A strict-correlation bound on the ground state of five electrons hopping on 9 sites of a simple cubic lattice

A finite lattice model has five spin-polarized electrons, at most one per site. The sites are A (1,1,0), B (2,0,1), C (0,1,1), D (1,1,1), E (2,1,1), F (1,2,1), G (2,2,1), H (1,1,2), J (2,1,2). The softened Coulomb pair energy 500/√(r² + 4) is rounded to w = 224, 204, 189, 177, 167 at squared distances r² = 1, 2, 3, 4, 5. A trap 11r² around D gives the rounded site energies v = A 11, B 22, C 11, D 0, E 11, F 11, G 22, H 11, J 22. With n_i counting the particles on site i, the Hamiltonian is Ĥ = T + Σ v_i n_i + W, where W is the total repulsion and T hops with amplitude −t = −30 along the bonds AD, BE, CD, DE, DF, DH, EG, EJ, FG, HJ. E₀ is its lowest eigenvalue.

Bounds are rounded outwards (lower ones down, upper ones up). Gaps come from the printed numbers.

The pair energies are
    B   C   D   E   F   G   H   J
A 189 204 224 204 204 189 177 167
B     167 204 224 167 177 189 204
C         224 177 204 167 204 167
D             224 224 204 224 204
E                 204 224 204 224
F                     224 204 189
G                         189 204
H                             224

Upper bounds. Without hopping, the best configuration (list of occupied sites) is ABCGJ, with repulsion 189 + 204 + 189 + 167 + 167 + 177 + 204 + 167 + 167 + 204 = 1835 and site energy 88, so E₀ ≤ 1923. A trial vector from diagonalizing 126 states gives E₀ ≤ 1832.32, with ⟨n⟩ = A 0.89, B 0.90, C 0.95, D 0.18, E 0.17, F 0.29, G 0.67, H 0.36, J 0.59. Gaps are relative to the 90.68 that hopping gains.

Lower bounds. For any potential u, Ĥ = (T + Σ (v_i + u_i) n_i) + (W − Σ u_i n_i). The first part describes free fermions, and is at least the sum of its lowest filled levels, which are rounded down here. The second is classical, and is at least its minimum over the 126 configurations.
1. Take u = 0. The filled levels sum to −72.70 − 22.63 − 14.00 + 1.98 + 11.00 = −96.35. The classical minimum is 1835, at ABCGJ. So E₀ ≥ 1738.65 (gap 103%).
2. Take u = −v, which leaves bare hopping. The filled levels sum to −81.72 − 35.33 − 30.00 − 13.23 + 0.00 = −160.28. The classical minimum is 1835 + 88 = 1923, at ABCGJ. So E₀ ≥ 1762.72 (gap 77%).
3. Take the mean field of the trial occupations, Σ_{j≠i} w_ij ⟨n_j⟩, rounded and shifted: u = (42, 12, 0, 291, 261, 191, 69, 169, 93). The filled levels sum to 7.37 + 29.71 + 49.31 + 78.00 + 99.27 = 263.66. The classical minimum is 2125 − 1005 = 1120, at DEFHJ. So E₀ ≥ 1383.66 (gap 495%).
4. Maximize over u, which is Kohn–Sham theory with the strictly correlated functional, and round: u = (27, 5, 0, 114, 87, 39, 12, 34, 17). The filled levels sum to −18.11 + 4.77 + 11.43 + 20.67 + 31.30 = 50.06. The classical minimum is 1862 − 88 = 1774, at ABCFJ (tied with 10 others). So E₀ ≥ 1824.06 (gap 9.1%).

Before u is rounded, mixtures of the free ground states and of the classical minima share one density, A 0.85, B 0.87, C 0.94, D 0.20, E 0.20, F 0.36, G 0.61, H 0.43, J 0.54 (uncertified). The determinant of the filled levels is itself a trial state, with energy at most 1834.9. The gap of 8.26 has two sources: the trial vector lies 1.78 above step 4's sum of levels and 6.48 above its classical minimum. Eight of the vector's likeliest configurations are
configuration | repulsion W | Σu | W − Σu above its minimum | probability
ABCGJ | 1835 | 61 | 0 | 0.272
ABCGH | 1852 | 78 | 0 | 0.188
ABCFJ | 1862 | 88 | 0 | 0.136
ABCFH | 1909 | 105 | 30 | 0.058
BCDGJ | 1922 | 148 | 0 | 0.039
ACEGJ | 1927 | 143 | 10 | 0.025
ACEGH | 1939 | 160 | 5 | 0.023
ABCEG | 1922 | 131 | 17 | 0.022

Changing the hopping, with u optimized anew and each gap relative to that hopping's gain:
t | E₀ ≥, with u = 0 | E₀ ≥, best u | E₀ ≤ | gap
5 | 1865.2 | 1917.023 | 1917.507 | 8.8%
15 | 1816.9 | 1887.16 | 1890.90 | 12%
30 | 1738.6 | 1824.06 | 1832.32 | 9.1%
50 | 1632.6 | 1727.46 | 1739.27 | 6.4%
100 | 1366.1 | 1470.15 | 1485.23 | 3.4%
300 | 298.1 | 409.78 | 426.74 | 1.1%